Bounds on the pair-binding energy of a 3×3 torus in the attractive Hubbard model

The nine sites have one orbital each, and the 18 bonds are 1–2–3, 4–5–6, 7–8–9, 1–3, 1–4, 1–7, 2–5, 2–8, 3–6, 3–9, 4–6, 4–7, 5–8, 6–9 and 7–9. The Hamiltonian is H = −t Σ hᵢⱼ + U Σ nᵢ↑nᵢ↓, where hᵢⱼ = Σσ (c†ᵢσ cⱼσ + h.c.) hops along a bond. Here t = 1 and U = −2, so energies are in units of t.

E(N) is the lowest energy of this finite lattice model with N electrons and any spin. We bound Δ = E(10) + E(8) − 2E(9).

Bounds are rounded outwards (lower ones down, upper ones up, after a tiny safety margin that can shift even round values). Differences and percentages come from the printed numbers.

The one-electron levels are −4, −1 (four times) and 2 (four times), so nine free electrons leave an open shell, with seven in the four orbitals at −1.

energy | N = 8 | N = 9 | N = 10 | second difference
free electrons | −14.000 | −15.000 | −16.000 | 0.000
least interaction energy | −8 | −8 | −10 | −2
best determinant found (upper bounds) | −17.973 | −19.497 | −21.555 | −0.534
Lanczos vector (upper bounds) | −18.628 | −19.861 | −21.937 | −0.843

The Lanczos vectors have spins 0, 1/2 and 0. To prove Δ < 0, a lower bound on E(9) must exceed the mean of its neighbours' upper bounds, −20.2825. For each N we minimize ⟨H⟩ over moments for which ⟨A†B⟩ is a positive semidefinite matrix and ⟨A†(Σnᵢ − N)⟩ = 0, averaging over the 72 permutations of the sites that preserve H, and verify the dual solution in interval arithmetic. For N = 9 every multiplet has a member with total Sᶻ = ½, so that is fixed too. Rung 0 draws A and B from 1, cᵢσ, nᵢ, nᵢ↑nᵢ↓, cᵢ↑cᵢ↓ and the spins Sᵢ, and each later rung adds a family, all together with adjoints, spin-rotated images and i ↔ j.

rung | added | most moments | seconds | E(8) ≥ | E(9) ≥ | E(10) ≥ | Δ ≥ | Δ ≤
0 | – | 23 | 0.1 | −22.001 | −23.001 | −26.001 | −8.280 | 5.437
1 | nᵢ↓cᵢ↑ on the 9 sites | 31 | 0.1 | −19.471 | −20.550 | −22.205 | −1.954 | 0.535
2 | c†ⱼ↓cᵢ↑cᵢ↓ on the 18 bonds | 73 | 0.3 | −19.444 | −20.470 | −22.176 | −1.898 | 0.375
3 | nᵢcⱼ↑ on the 18 bonds | 131 | 0.6 | −18.848 | −20.109 | −22.033 | −1.159 | −0.347
4 | c†c and cc on all 36 pairs (the D, Q and G conditions) | 205 | 1.8 | −18.717 | −20.000 | −21.989 | −0.984 | −0.565
5 | c†ₖ↓cᵢ↑cᵢ↓ on the 18 pairs i, k two bonds apart | 268 | 2.5 | −18.707 | −19.952 | −21.963 | −0.948 | −0.661
6 | nᵢcₖ↑ on the 18 pairs i, k two bonds apart | 303 | 4.2 | −18.694 | −19.936 | −21.954 | −0.926 | −0.693
7 | Sᶻᵢcⱼ↑ + S⁻ᵢcⱼ↓ on the 18 bonds | 415 | 8.9 | −18.669 | −19.919 | −21.949 | −0.896 | −0.727

Rung 3 is the first to prove Δ < 0, so no chemical potential makes N = 9 the ground state. Moving one electron between two separate copies that hold 9 each lowers their total energy by 0.727 to 0.896. Rung 4 shows that the determinants' −0.534 is too high. The last brackets on the three energies are 0.041, 0.058 and 0.012 wide, which makes that on Δ 0.169 wide, or 20% of the trial states' |Δ|.

Rung 7 gives these bounds when it is told less about the sector. With only the mean number fixed, it admits an equal mixture of 8 and 10 electrons, so no list of operators could prove Δ < 0.

rung 7 with | E(8) ≥ | E(9) ≥ | E(10) ≥ | Δ ≥ | Δ ≤
no condition on Sᶻ | −18.669 | −20.299 | −21.949 | −0.896 | 0.033
only ⟨Σnᵢ⟩ = N | −18.669 | −20.326 | −21.949 | −0.896 | 0.087

These are some of the last rung's uncertified moments, with the symmetry-averaged trial states' in brackets.

moment | N = 8 | N = 9 | N = 10
⟨n₁⟩ | 0.889 (0.889) | 1.000 (1.000) | 1.111 (1.111)
Σ⟨nᵢ↑nᵢ↓⟩ | 2.558 (2.515) | 2.708 (2.637) | 3.185 (3.168)

Around other electron numbers, rung 7 gives:

N | E(N) ≥ | E(N) ≤ | Δ ≥ | trial Δ | Δ ≤
5 | −13.132 | −13.058 | – | – | –
6 | −15.286 | −15.252 | 0.769 | 0.954 | 1.022
7 | −16.603 | −16.492 | −0.971 | −0.896 | −0.674
8 | −18.669 | −18.628 | 0.734 | 0.903 | 0.985
9 | −19.919 | −19.861 | −0.896 | −0.843 | −0.727
10 | −21.949 | −21.937 | 2.859 | 2.961 | 2.985
11 | −21.096 | −21.052 | −0.867 | −0.840 | −0.752
12 | −21.022 | −21.007 | 0.797 | 0.890 | 0.920
13 | −20.121 | −20.072 | – | – | –